Building the Kantorovich potential of four electrons on 8 sites of a square lattice

A finite lattice model has four electrons, at most one per site. The sites are A (2,0), B (0,1), C (1,1), D (2,1), E (0,2), F (1,2), G (2,2), H (1,3):

      A
  B C D
  E F G
    H

The Coulomb pair energy 60/r is rounded to w = 60, 42, 30, 27, 21, 19 at squared distances r² = 1, 2, 4, 5, 8, 10. The mean occupations are ρ = A 0.3, B 0.8, C 0.6, D 0.2, E 0.2, F 0.6, G 0.6, H 0.7. A plan is a mixture of configurations (lists of occupied sites) with these means, and V is the least mean repulsion of any plan. No quantum state with these occupations has less.

The pair energies are
   B  C  D  E  F  G  H
A 27 42 60 21 27 30 19
B    60 30 60 42 27 27
C       60 42 60 42 30
D          27 42 60 27
E             60 30 42
F                60 60
G                   42

Given any potential u on the sites, call a configuration's repulsion minus its sum of u its net energy. If c is the lowest of the 70 net energies, averaging gives V ≥ c + Σ u_i ρ_i. Start from the Hartree potential Σ_{j≠i} w_ij ρ_j, rounded: u = A 111, B 122, C 163, D 164, E 168, F 176, G 139, H 120. The lowest is CDEH, with c = 228 − 163 − 164 − 168 − 120 = −387, so V ≥ −387 + 568.1 = 181.1.

If every lowest configuration has at most k electrons in a set S, but ρ(S) > k, raising u on S by δ gains δ(ρ(S) − k), until a fuller configuration ties. Each step scans many sets for an S with a large gain. It lists the configurations that are lowest, then one that ties with them soonest and its present net energy. A site written twice counts double, and is raised by 2δ.
1. S = BCFGH has ρ = 3.3 but gets 2 from CDEH. CEGH has 3 there, at 228 − 163 − 168 − 139 − 120 = −362, so δ = 25. Now u = (111, 147, 188, 164, 168, 201, 164, 145), c = −437, V ≥ 213.6.
2. S = ABCFGH has ρ = 3.6 but gets at most 3 from CDEH, CEGH. BCGH has 4 there, at 228 − 147 − 188 − 164 − 145 = −416, so δ = 21. Now u = (132, 168, 209, 164, 168, 222, 185, 166), c = −500, V ≥ 226.2.
3. S = ABCDEF has ρ = 2.7 but gets 2 from BCGH, CEGH. ABFG has 3 there, at 213 − 132 − 168 − 222 − 185 = −494, so δ = 6. Now u = (138, 174, 215, 170, 174, 228, 185, 166), c = −512, V ≥ 230.4.
4. S = ABCDEFH has ρ = 3.4 but gets 3 from ABFG, BCGH, CEGH. BDFH has 4 there, at 228 − 174 − 170 − 228 − 166 = −510, so δ = 2. Now u = (140, 176, 217, 172, 176, 230, 185, 168), c = −518, V ≥ 231.2.
5. S = ABCDE has ρ = 2.1 but gets 2 from ABFG, BCGH, BDFH, CEGH. ACEF has 3 there, at 252 − 140 − 217 − 176 − 230 = −511, so δ = 7. Now u = (147, 183, 224, 179, 183, 230, 185, 168), c = −532, V ≥ 231.9.
6. S = ABBCEEFFGHH has ρ = 6.1 but gets at most 6 from ABFG, ACEF, ACEG, BCGH, BDFH, CEGH. ABFH has 7 there, at 202 − 147 − 183 − 230 − 168 = −526, so δ = 6. Now u = (153, 195, 230, 179, 195, 242, 191, 180), c = −568, V ≥ 232.5.

The lowest configurations can now be mixed into ρ, and such a plan attains the bound:
probability | configuration | repulsion | sum of u
0.3 | BCGH | 60 + 27 + 27 + 42 + 30 + 42 = 228 | 796
0.2 | ABFG | 27 + 27 + 30 + 42 + 27 + 60 = 213 | 781
0.2 | BDFH | 30 + 42 + 27 + 42 + 27 + 60 = 228 | 796
0.1 | ACEF | 42 + 21 + 27 + 42 + 60 + 60 = 252 | 820
0.1 | BCFH | 60 + 42 + 27 + 60 + 30 + 60 = 279 | 847
0.1 | CEGH | 42 + 42 + 30 + 30 + 42 + 42 = 228 | 796
Hence V = 0.3·228 + 0.2·213 + 0.2·228 + 0.1·252 + 0.1·279 + 0.1·228 = 232.5, which is 51.87 below the mean field, Σ_{i<j} w_ij ρ_i ρ_j = 284.37. Relative to that 51.87, the gap was 99.09% initially, 36% after step 1, 4.0% after step 3 and 1.2% after step 5.

Since c doesn't depend on ρ, the same u is a tangent bound for every other density:
charge moved | tangent bound | exact | an optimal plan
0.1 from D to A | 232.5 − 0.1·26 = 229.9 | 229.9 | 0.3 BCGH + 0.2 ABFG + 0.1 ABFH + 0.1 ACEF + 0.1 BCFH + 0.1 BDFH + 0.1 CEGH
0.3 from B to D | 232.5 − 0.3·16 = 227.7 | 235.3 | 0.3 BDFH + 0.1 ACEG + 0.1 ACFG + 0.1 ACGH + 0.1 BCGH + 0.1 BDFG + 0.1 CDFH + 0.1 CEGH
0.4 from G to D | 232.5 − 0.4·12 = 227.7 | 232.5 | 0.4 BDFH + 0.2 ABCF + 0.1 ACEG + 0.1 BCDH + 0.1 BCGH + 0.1 CDEH
0.6 from H to A | 232.5 − 0.6·27 = 216.3 | 225.9 | 0.3 ABFG + 0.2 ABCF + 0.2 ACEG + 0.1 ABCG + 0.1 ABDF + 0.1 BCDH